A one-dimensional cluster A₂B₂ with contact forces

The real line holds two bosons A of mass 1 and two bosons B of mass 3. H = Σpᵢ²/2mᵢ + Σgᵢⱼδ(xᵢ − xⱼ) over six pairs (ħ = 1), where g(AA) = −4, g(AB) = −1 and g(BB) = −2. Is A₂B₂ stable, and where is the bottom E of its spectrum?

Decimal bounds, including those on the margin of stability, are rounded outwards (lower ones down, upper ones up). Percentages come from the printed bounds.

A pair of reduced mass μ has the cusp exp(−κ|x|), with κ = −μg: κ(AA) = 4 × 1/2 = 2, κ(AB) = 1 × 3/4 = 3/4 and κ(BB) = 2 × 3/2 = 3. So A₂ is bound at −½ × 2 × 4 = −4, AB is bound at −½ × 3/4 × 1 = −3/8 and B₂ is bound at −½ × 3 × 2 = −3.

Hall–Post: the internal kinetic energy is the sum of the pairs' relative ones with weights (mᵢ + mⱼ)/8, and each weight divides that pair's energy. That gives E ≥ −4/(1/4) − 4 × (3/8)/(1/2) − 3/(3/4) = −23.

Barta: E is at least the least Hψ/ψ of any positive ψ. The product ψ of the six cusps cancels every δ, and decays in each gap at the rate a = Σκ of the pairs spanning it. With vᵢ = −∂ᵢ ln ψ/mᵢ, the four orderings up to reflection have
ordering | a | v | Hψ/ψ = −Σ½mv² | probability
AABB | 7/2, 3, 9/2 | −7/2, 1/2, −1/2, 3/2 | −49/8 − 1/8 − 3/8 − 27/8 = −10 | 273/529
ABAB | 7/2, 13/2, 9/2 | −7/2, −1, 2, 3/2 | −49/8 − 3/2 − 2 − 27/8 = −13 | 126/529
ABBA | 7/2, 13/2, 7/2 | −7/2, −1, 1, 7/2 | −49/8 − 3/2 − 3/2 − 49/8 = −61/4 | 81/529
BAAB | 9/2, 13/2, 9/2 | −3/2, −2, 2, 3/2 | −27/8 − 2 − 2 − 27/8 = −43/4 | 49/529
The least value, in ABBA, proves E ≥ −61/4 = −15.2500. The probabilities go as 1/Πa, halved for ABBA and BAAB with no separate mirror image, and averaging gives E ≤ −6130/529 ≤ −11.5879.

The v need not be a gradient. Squaring ∂ᵢ + mᵢvᵢ proves E ≥ −max Σ½mv² whenever the separation speeds of two neighbours, before and after their exchange, add up to at least −2g: 8 for AA, 2 for AB and 4 for BB. The optimum rounds to this, with v reversed and negated in mirror images.
ordering | v | Σ½mv²
AABB | −3.89, 0.11, −0.37, 1.63 | 11.7628
ABAB | −3.35, −0.96, 1.52, 1.56 | 11.79925
ABBA | −2.96, −1, 1, 2.96 | 11.7616
BAAB | −1.61, −2, 2, 1.61 | 11.7763
In AABB, for instance, AA has 2 × 4 = 8, AB has −0.48 + 2.48 = 2 with ABAB and BB has 2 × 2 = 4. Hence E ≥ −11.79925.

For an upper bound, let the rate in a gap depend freely on the two groups that it separates: a = 3.5 for A–AB₂, 4.7 for B–A₂B, 3.4 for A₂–B₂ and 6.4 for AB–AB.
ordering | probability, rounded to sum to 1 | v | Σ½mv² | contacts Σga
AABB | 0.4795 | −3.5, 0.1, −13/30, 47/30 | 10.09 | −14 − 3.4 − 9.4 = −26.8
ABAB | 0.2547 | −3.5, −29/30, 1.7, 47/30 | 12.65 | −3.5 − 6.4 − 4.7 = −14.6
ABBA | 0.1710 | −3.5, −29/30, 29/30, 3.5 | 15.05 | −3.5 − 12.8 − 3.5 = −19.8
BAAB | 0.0948 | −47/30, −1.7, 1.7, 47/30 | 10.25 | −4.7 − 25.6 − 4.7 = −35
The unrounded entries give E ≤ −11.6643, and sums of 3, 8 and 24 such functions, with identical particles told apart and then symmetrized, give −11.6878, −11.7173 and −11.7209 (0.90 s).

Against E ≤ −11.7209, relative gaps are 96% for Hall–Post, 30% for Barta and 0.45% for the unrounded v, whose bound is −11.7735 (10 ms). Uncertified, the optimum's multipliers (and the trial state) give probability 0.434 (0.455) to AABB, 0.265 (0.257) to ABAB and 0.209 (0.192) to ABBA, the trial state's three likeliest orderings, while ⟨δ⟩ is 2.32 (2.30) for AA, 1.88 (1.87) for AB and 3.37 (3.37) for BB.

The same bound on the fragments gives thresholds of −7 for A₂ + B₂, at least −5.6008 for B + A₂B, at least −4.3766 for A + AB₂ and −3/4 for AB + AB. So A₂B₂ is stable, by at least 4.7209 and at most 4.7735, against A₂ + B₂.